Relaxation rate of a facilitated spin chain

In equilibrium the sites of an infinite chain independently hold 0 or 1, with probabilities 1/4 and 3/4. Site i is redrawn at rate 1 if at least one of the sets {i + 1}, {i − 1, i + 2} and {i + 2, i + 3} holds only 1's, and is frozen otherwise. Bound the generator's gap Δ.

All bounds are rounded outwards (lower ones down, upper ones up). The percentage width comes from the printed bounds, as does the percentage after “at least”, which is rounded down.

Minus the generator is H = Σhᵢ, where hᵢ = g(1 − average over site i), and the rate g depends on the context, which is written with a dot for that site. A site with 111 on its right is always mobile, so that string can spread to free any site, and only constants are invariant.

On 2 free sites (in parentheses) between fixed ones, the nonzero blocks of H are
0(00,01,10,11)011 (and 3 more with this spectrum): [[3,−3,0,0], [−1,4,0,−3], [0,0,3,−3], [0,−1,−1,2]]/4, eigenvalues 0, 1/2, 1, 3/2
0(00,01,10,11)110 (and 5 more with this spectrum): [[6,−3,−3,0], [−1,4,0,−3], [−1,0,4,−3], [0,−1,−1,2]]/4, eigenvalues 0, 1 (×2), 2
0(01,11)000 (and 3 more with this spectrum): [[3,−3], [−1,1]]/4, eigenvalues 0, 1
0(01,10,11)010 (and 1 more with this spectrum): [[3,0,−3], [0,3,−3], [−1,−1,2]]/4, eigenvalues 0, 3/4, 5/4

On 3 free sites, the slowest blocks of H are
0(000,001,010,011,100,101,110,111)011: [[3,−3,0,0,0,0,0,0], [−1,4,0,−3,0,0,0,0], [0,0,6,−3,0,0,−3,0], [0,−1,−1,5,0,0,0,−3], [0,0,0,0,3,−3,0,0], [0,0,0,0,−1,4,0,−3], [0,0,−1,0,0,0,4,−3], [0,0,0,−1,0,−1,−1,3]]/4, characteristic polynomial x(2x − 1)(x − 1)²(2x − 3)²(4x² − 10x + 3), eigenvalues 0, (5 − √13)/4, 1/2, 1 (×2), 3/2 (×2), …
0(001,011,101,111)000 (and 1 more with this spectrum): [[3,−3,0,0], [−1,4,0,−3], [0,0,3,−3], [0,−1,−1,2]]/4, eigenvalues 0, 1/2, 1, 3/2
1(000,001,010,011,100,101,110,111)011: [[3,−3,0,0,0,0,0,0], [−1,7,0,−3,0,−3,0,0], [0,0,6,−3,0,0,−3,0], [0,−1,−1,5,0,0,0,−3], [0,0,0,0,3,−3,0,0], [0,−1,0,0,−1,5,0,−3], [0,0,−1,0,0,0,4,−3], [0,0,0,−1,0,−1,−1,3]]/4, characteristic polynomial x(2x − 1)(x − 1)(2x − 3)(8x² − 20x + 9)(8x² − 28x + 21), eigenvalues 0, 1/2, (5 − √7)/4, 1, (7 − √7)/4, …

A short certificate, checked exactly, is M = 0.12{h₁,h₂} + 0.39{h₂,h₃} + 0.49{h₃,h₄} + 0.42{h₁,h₃} + 0.58{h₂,h₄} + {h₁,h₄} + ΣᵢΣ_P aᵢ(P) Pᵢ ≥ 0, where h = ΣP, with one projector P for each context:
context | a₁, a₂, a₃, a₄ | 1 − Σa
0·011 | 0.48, 0.3, −0.33, 0.17 | 0.38
0·100 | 0.02, 0.1, 0.2, 0.3 | 0.38
0·101 | −0.18, 0.04, 0.46, 0.3 | 0.38
0·110 | 0.05, 0.15, 0.17, 0.25 | 0.38
0·111 | 0.15, 0, 0.24, 0.23 | 0.38
1·010 | 0.05, 0.71, −0.2, 0.06 | 0.38
1·011 | 0.46, 0.37, −0.3, 0.09 | 0.38
1·100 | 0.2, 0.1, 0.2, 0.12 | 0.38
1·101 | 0.1, −0.1, 0.5, 0.12 | 0.38
1·110 | 0, 0, 0.2, 0.42 | 0.38
1·111 | −0.08, 0.1, 0.15, 0.45 | 0.38
The anticommutators have total weight 1 at each distance up to 3, as in H², and farther terms commute and have products ≥ 0. So the translates of M add up to at most H² − 0.38H, and Δ ≥ 0.38.

Upper bounds. A test function Σₓe^(ikx)uₓ gives Δ ≤ f/S, its Dirichlet form over its variance, per site. Below, [w] is 1 where the string w occurs and 0 elsewhere. For u = [000000] at k = 0, f sums probability × rate × |change|² over one direction of each move that contributes: 00000(1→0)011 27/262144 × 1/4 × 4; 00000(1→0)1 9/16384 × 1/4 × 1; 10000(1→0)011 81/262144 × 1/4 × 1. S is the Fourier sum of the covariances at all distances, and both come from unrounded values. The best few distinct bounds from each length of string, with k the best multiple of π/2 or π/3 for each u:
u | mean | covariance at distance 0, 1, … | k | S | f | Δ ≤
[0] | 1/4 | 3/16 | 0 | 3/16 | 711/4096 | 237/256
[10] | 3/16 | 39/256, −9/256 | π | 57/256 | 891/4096 | 297/304
[11] | 9/16 | 63/256, 27/256 | 0 | 117/256 | 495/1024 | 55/52
[000] | 1/64 | 63/4096, 15/4096, 3/4096 | 0 | 99/4096 | 333/16384 | 37/44
[101] | 9/64 | 495/4096, −81/4096, 27/4096 | π | 711/4096 | 2943/16384 | 327/316
[0000] | 1/256 | 255/65536, 63/65536, 15/65536, 3/65536 | 0 | 417/65536 | 333/65536 | 111/139
[00000] | 1/1024 | 0.000976, 0.000243, 0.0000601, 0.0000143, … | 0 | 1695/1048576 | 333/262144 | 444/565
[000000] | 1/4096 | 0.000244, 0.0000610, 0.0000152, 3.76×10⁻⁶, … | 0 | 6813/16777216 | 333/1048576 | 592/757
Optimizing u on 2, 3, 7, 9 sites (2, 4, 64, 256 parameters, 0.4 s) gives Δ ≤ 0.895, 0.738, 0.538, 0.507 at k = 0.

Lower bounds. Let εₘ be the least nonzero level of m consecutive terms with the worst fixed boundary. Terms more than 3 apart commute, so their products are ≥ 0, and ‖h‖ ≤ 1. Squaring the block and adding its translates, as Knabe did, then gives Δ ≥ (mεₘ − 3²)/(m − 3), which no length below makes positive. More flexibly, a semidefinite program makes Σᵢⱼhᵢhⱼ/(m − |i − j|) − γΣhᵢ/m + Y⊗1 − 1⊗Y ≥ 0 on the block, where Y acts on the excited states of m − 1 terms, within each class of strings that they connect. Over all translates Y cancels and only distant products are missing, so H² ≥ γH and Δ ≥ γ.
m | largest matrix | εₘ ≥ | that boundary | unknowns in Y | γ | seconds
4 | 16 | 0.3691 | 0…011 | 338 | 0.420 | 0.2
5 | 32 | 0.3618 | 0…011 | 1474 | 0.437 | 2
6 | 64 | 0.3570 | 0…011 | 6146 | 0.439 | 40
7 | 128 | 0.3559 | 0…011 | – | not run | 0.1
8 | 256 | 0.3550 | 0…011 | – | not run | 0.5

What mattered at m = 5. Each version of that inequality is limited by a worst block state (uncertified), whose products at distance 0, 1, … add up to about the best γ, in units of its energy. With Y = 0 it has 7, 13, 13, 49, 18% of its energy on successive terms, whereas Y forces equal shares.
version | % of its energy in the leading contexts | products by distance | γ
Y = 0 | 0·101: 50, 0·011: 32, 0·110: 10, 0·100: 4, the rest: 4 | 1.000, −0.423, −0.441, −0.035, 0.004 | 0.105
no products beyond distance 3 | 0·011: 38, 0·101: 22, 0·111: 19, 0·110: 8, the rest: 13 | 1.000, −0.127, −0.304, −0.146 | 0.422
full | 0·011: 39, 0·101: 23, 0·111: 18, 0·110: 8, the rest: 12 | 1.000, −0.119, −0.313, −0.140, 0.009 | 0.437

So 0.439 ≤ Δ ≤ 0.507, a width of 13% of the upper bound. The level ε₈ ≤ 0.3551, with <1, 1, 1, 4, 10, 10, 51, 23% of its energy on successive terms, lies at least 19% below Δ: the ends put it inside the bulk gap.